Anisotropic two-mode Rabi model with a Stark term: sixth level of a sector

A doublet (σz = ±1, σ₊ = σ₋† = |↑⟩⟨↓|) couples to untruncated oscillators a and b. In units of a's quantum,
H = a†a + 1.25b†b + σz − 0.25σz a†a + 0.3(abσ₊ + a†b†σ₋) + 0.2(a†b†σ₊ + abσ₋).
Enclose the sixth-lowest eigenvalue E among the states that H connects to |0,0,↓⟩ (no quanta in a, none in b).

Bounds are rounded outwards (lower ones down, upper ones up). Gaps come from the printed numbers.

abσ₊ annihilates |0,0,↓⟩, and a†b†σ₊ and a†b†σ₋ alternately generate |0,0,↓⟩, |1,1,↑⟩, |2,2,↓⟩, |3,3,↑⟩, |4,4,↓⟩, …. In this chain d(n) = ⟨n|H|n⟩ and β(n) = ⟨n−1|H|n⟩², counting sites from 0.
|2j,2j,↓⟩: d(2j) = 2j + 1.25(2j) − 1 + 0.25(2j) = 5j − 1, β(2j) = 0.09(2j)².
|2j+1,2j+1,↑⟩: d(2j+1) = (2j+1) + 1.25(2j+1) + 1 − 0.25(2j+1) = 4j + 3, β(2j+1) = 0.04(2j+1)².
Thus d = −1, 3, 4, 7, 9, 11, 14, 15, … and β = 0, 0.04, 0.36, 0.36, 1.44, 1, 3.24, 1.96, ….

For any weight q > 0, a link can lower the energy by at most qψ(n)² + (β/q)ψ(n−1)², by a completed square. So H ≥ diag R, with R(n) = d(n) − q(n) − β(n+1)/q(n+1) and q(0) = 0. For the tail, q(2j) = 0.4(2j) and q(2j+1) = 0.32(2j+1) give
R(2j) = 5j − 1 − 0.4(2j) − 0.125(2j+1) = 3.95j − 1.125,
R(2j+1) = 4j + 3 − 0.32(2j+1) − 0.225(2j+2) = 2.91j + 2.23.
Beyond site 10, R(n) ≥ R(11) = 16.78 ≥ x = 10.648, so there the pivots of H − x, eliminated inwards by p(n) = d(n) − x − β(n+1)/p(n+1), are at least q(n). From q(11) = 3.52, rounding down:
p(10): 13.352 − 4.84/3.52 → 11.977
p(9): 8.352 − 9/11.977 → 7.6
p(8): 8.352 − 3.24/7.6 → 7.925
p(7): 4.352 − 5.76/7.925 → 3.625
p(6): 3.352 − 1.96/3.625 → 2.811
p(5): 0.352 − 3.24/2.811 → −0.801
p(4): −1.648 + 1/0.801 → −0.4
p(3): −3.648 + 1.44/0.4 → −0.048
p(2): −6.648 + 0.36/0.048 → 0.852
p(1): −7.648 − 0.36/0.852 → −8.071
p(0): −11.648 + 0.04/8.071 → −11.644
With five negative pivots, Sylvester's law of inertia allows at most five levels below x, so E ≥ 10.648.

Cutting the chain after site 10 can only raise each level (Ritz). At x = 10.65, rounding up:
p(10): 13.35 → 13.35
p(9): 8.35 − 9/13.35 → 7.676
p(8): 8.35 − 3.24/7.676 → 7.928
p(7): 4.35 − 5.76/7.928 → 3.624
p(6): 3.35 − 1.96/3.624 → 2.81
p(5): 0.35 − 3.24/2.81 → −0.803
p(4): −1.65 + 1/0.803 → −0.404
p(3): −3.65 + 1.44/0.404 → −0.085
p(2): −6.65 + 0.36/0.085 → −2.414
p(1): −7.65 + 0.36/2.414 → −7.5
p(0): −11.65 + 0.04/7.5 → −11.644
Six are negative, so E < 10.65.

Likewise, with more digits and enough sites to converge, for levels 1 to 7:
level | uncoupled | lower | upper
1 | −1 | −1.0102 | −1.0101
2 | 3 | 2.7108 | 2.7109
3 | 4 | 4.1677 | 4.1678
4 | 7 | 6.5081 | 6.5082
5 | 9 | 8.9897 | 8.9898
6 | 11 | 10.6485 | 10.6486
7 | 14 | 13.1371 | 13.1372
Levels 2 and 3 stay at least 1.45 apart.

Levels 5 to 7 have the mean spacing D ≈ 2.07. Each row is a separate certificate, whose pivots keep more digits than the worked ones.
last site kept | lower (pivots) | upper (chain cut there) | gap/D | time
5 | 10.53 | 11.47 | 0.45 | 4 ms
6 | 10.58 | 10.75 | 0.082 | 4 ms
7 | 10.605 | 10.666 | 0.029 | 5 ms
9 | 10.64831 | 10.64869 | 1.8e-4 | 4 ms
10 | 10.648582 | 10.648594 | 5.8e-6 | 3 ms
12 | 10.648590763 | 10.648590782 | 9.2e-9 | 4 ms

The uncertified eigenvector's largest weights are 46% on |5,5,↑⟩, 29% on |4,4,↓⟩ and 19% on |6,6,↓⟩, with ⟨a†a⟩ ≈ 4.89, ⟨b†b⟩ ≈ 4.89 and ⟨σz⟩ ≈ 0.034.